Charge transfer with three strictly correlated electrons on 11 sites of a triangular lattice

A finite lattice model has three electrons, at most one per site. Along two unit vectors at 60°, the sites are A (1,0), B (2,0), C (1,1), D (0,2), E (1,2), F (6,0), G (5,1), H (6,1), J (7,1), K (4,2), L (6,2):

  A B       F
   C       G H J
  D E     K   L

The softened Coulomb pair energy 240/(r + 2) is rounded to w = 80, 64, 60, 52, 48, 44, 43, 40, 38, 36, 34, 33, 32, 30, 29, 28 at squared distances r² = 1, 3, 4, 7, 9, 12, 13, 16, 19, 21, 25, 28, 31, 36, 39, 43. For 0 ≤ x ≤ 0.5 the mean occupations are ρ = A 0.2, B 0.5 − x, C x, D 0.2, E 0.3, F 0.3, G 0.6 − x, H 0.3, J x, K 0.6 − x, L x. A plan is a mixture of configurations (lists of occupied sites) with these means, and V(x) is the least mean repulsion of any plan.

The pair energies are
   B  C  D  E  F  G  H  J  K  L
A 80 80 64 60 34 36 32 28 38 29
B    80 60 64 40 43 36 32 44 33
C       80 80 36 40 34 30 43 32
D          80 33 36 32 28 40 30
E             38 43 36 32 48 34
F                80 80 64 60 60
G                   80 60 80 64
H                      80 64 80
J                         52 80
K                            60

Lower bounds. For a potential u on the sites, let c be the least of repulsion minus summed u over the 165 configurations. Averaging over a plan gives V(x) ≥ c + Σ u_i ρ_i(x), a line of slope u_C + u_J + u_L − u_B − u_G − u_K. Each u below is optimal at the stated x, and a configuration that attains c is in brackets.
1. At x = 0, u = (3, 15, 10, 4, 15, 24, 46, 24, 0, 31, 5) has c = 132 − 58 = 74 (AFK) and Σuρ = 74 − 77x, so V ≥ 148 − 77x.
2. At x = 0.5, u = (0, 8, 7, 2, 11, 10, 13, 28, 20, 9, 22) has c = 128 − 39 = 89 (AEH) and Σuρ = 32.3 + 19x, so V ≥ 121.3 + 19x.
3. Lines 1 and 2 cross at x ≈ 0.28, where u = (0, 10, 7, 1, 11, 16, 24, 18, 2, 19, 8) has c = 132 − 35 = 97 (AFK) and Σuρ = 44.5 − 36x, so V ≥ 141.5 − 36x.
4. Lines 1 and 3 cross at x ≈ 0.16, where u = (4, 15, 11, 5, 16, 23, 38, 24, 0, 24, 6) has c = 139 − 58 = 81 (AEG) and Σuρ = 65.4 − 60x, so V ≥ 146.4 − 60x.
5. Lines 2 and 3 cross at x ≈ 0.37, where u = (0, 8, 7, 1, 11, 14, 22, 32, 16, 17, 22) has c = 128 − 43 = 85 (AEH) and Σuρ = 44.7 − 2x, so V ≥ 129.7 − 2x.
6. Lines 1 and 4 cross at x ≈ 0.09, where u = (4, 15, 11, 5, 16, 23, 45, 24, 0, 31, 6) has c = 139 − 65 = 74 (AEG) and Σuρ = 73.8 − 74x, so V ≥ 147.8 − 74x.
7. Lines 3 and 4 cross at x ≈ 0.20, where u = (0, 10, 7, 1, 12, 16, 25, 18, 2, 20, 8) has c = 132 − 36 = 96 (AFK) and Σuρ = 46 − 38x, so V ≥ 142 − 38x.
8. Lines 3 and 5 cross at x ≈ 0.35, where u = (0, 8, 7, 1, 11, 14, 22, 16, 0, 17, 6) has c = 128 − 27 = 101 (AEH) and Σuρ = 39.9 − 34x, so V ≥ 140.9 − 34x.

Upper bounds. At both ends, and wherever the highest line changes, a plan attains it:
x = 0: 0.2 AGK + 0.2 BEG + 0.2 BFK + 0.1 BHK + 0.1 DFK + 0.1 DGH + 0.1 EGH costs 0.2·154 + 0.2·150 + 0.2·144 + 0.1·144 + 0.1·133 + 0.1·148 + 0.1·159 = 148.
Lines 1 and 6, x = 0.2/3 = 1/15: 0.2 BEG + 1/6 BHK + 2/15 AFK + 0.1 DFK + 0.1 DGH + 1/15 AGK + 1/15 BGL + 1/15 CFK + 1/15 EGJ + 1/30 EGH costs 0.2·150 + (1/6)·144 + (2/15)·132 + 0.1·133 + 0.1·148 + (1/15)·154 + (1/15)·140 + (1/15)·139 + (1/15)·135 + (1/30)·159 = 2143/15.
Lines 6 and 4, x = 1.4/14 = 0.1: 0.2 AFK + 0.2 BEG + 0.2 BHK + 0.1 CFK + 0.1 DGH + 0.1 DGJ + 0.1 EGL costs 0.2·132 + 0.2·150 + 0.2·144 + 0.1·139 + 0.1·148 + 0.1·124 + 0.1·141 = 140.4.
Lines 4 and 7, x = 4.4/22 = 0.2: 0.2 AFK + 0.2 BEH + 0.2 DGJ + 0.1 BHK + 0.1 CFK + 0.1 CGL + 0.1 EGL costs 0.2·132 + 0.2·136 + 0.2·124 + 0.1·144 + 0.1·139 + 0.1·136 + 0.1·141 = 134.4.
Lines 7 and 3, x = 0.5/2 = 0.25: 0.2 AFK + 0.2 BEH + 0.2 DGJ + 0.15 CGL + 0.1 CHK + 0.1 EFL + 0.05 BJK costs 0.2·132 + 0.2·136 + 0.2·124 + 0.15·136 + 0.1·141 + 0.1·132 + 0.05·128 = 132.5.
Lines 3 and 8, x = 0.6/2 = 0.3: 0.2 BEH + 0.2 DGJ + 0.1 AFK + 0.1 AJK + 0.1 CFL + 0.1 CGL + 0.1 CHK + 0.1 EFL costs 0.2·136 + 0.2·124 + 0.1·132 + 0.1·118 + 0.1·128 + 0.1·136 + 0.1·141 + 0.1·132 = 130.7.
Lines 8 and 5, x = 11.2/32 = 0.35: 0.2 CFL + 0.2 DGJ + 0.15 AJK + 0.15 BEH + 0.1 CHK + 0.1 EFL + 0.05 AEH + 0.05 CGL costs 0.2·128 + 0.2·124 + 0.15·118 + 0.15·136 + 0.1·141 + 0.1·132 + 0.05·128 + 0.05·136 = 129.
Lines 5 and 2, x = 8.4/21 = 0.4: 0.3 CFL + 0.2 DGJ + 0.1 AEH + 0.1 AJK + 0.1 BEH + 0.1 CJK + 0.1 EHL costs 0.3·128 + 0.2·124 + 0.1·128 + 0.1·118 + 0.1·136 + 0.1·125 + 0.1·150 = 128.9.
x = 0.5: 0.3 CFL + 0.2 AEJ + 0.2 CHL + 0.1 DGJ + 0.1 DJK + 0.1 EHJ costs 0.3·128 + 0.2·120 + 0.2·146 + 0.1·124 + 0.1·120 + 0.1·148 = 130.8.
Mixing neighbouring plans attains it in between, so V is exact throughout. Its greatest sag below its end-to-end chord is 6.98, and relative to that the largest gap was 70% with 2 lines, 16% with 3, 9.8% with 4 and 1.3% with 5 to 7.

At a kink two potentials are optimal, so their difference stops a combination of counts n from fluctuating:
x | slope | in every optimal plan
1/15 | −77 → −74 | 2n(FG) + n(BHJK) = 3
0.1 | −74 → −60 | n(GK) = 1
0.2 | −60 → −38 | 6n(JL) − n(B) − 2n(H) − 3n(F) − 9n(G) = −3, and also n(BFG) = 1
0.25 | −38 → −36 | n(EGK) = 1
0.3 | −36 → −34 | n(ACDE) = 1
0.35 | −34 → −2 | n(HJL) = 1
0.4 | −2 → 19 | 4n(J) + n(D) − 4n(FH) − 8n(K) − 9n(G) = −4, and also n(FHJ) = 1
For any bias b between −34 and −2, V(x) − bx is least at x = 0.35.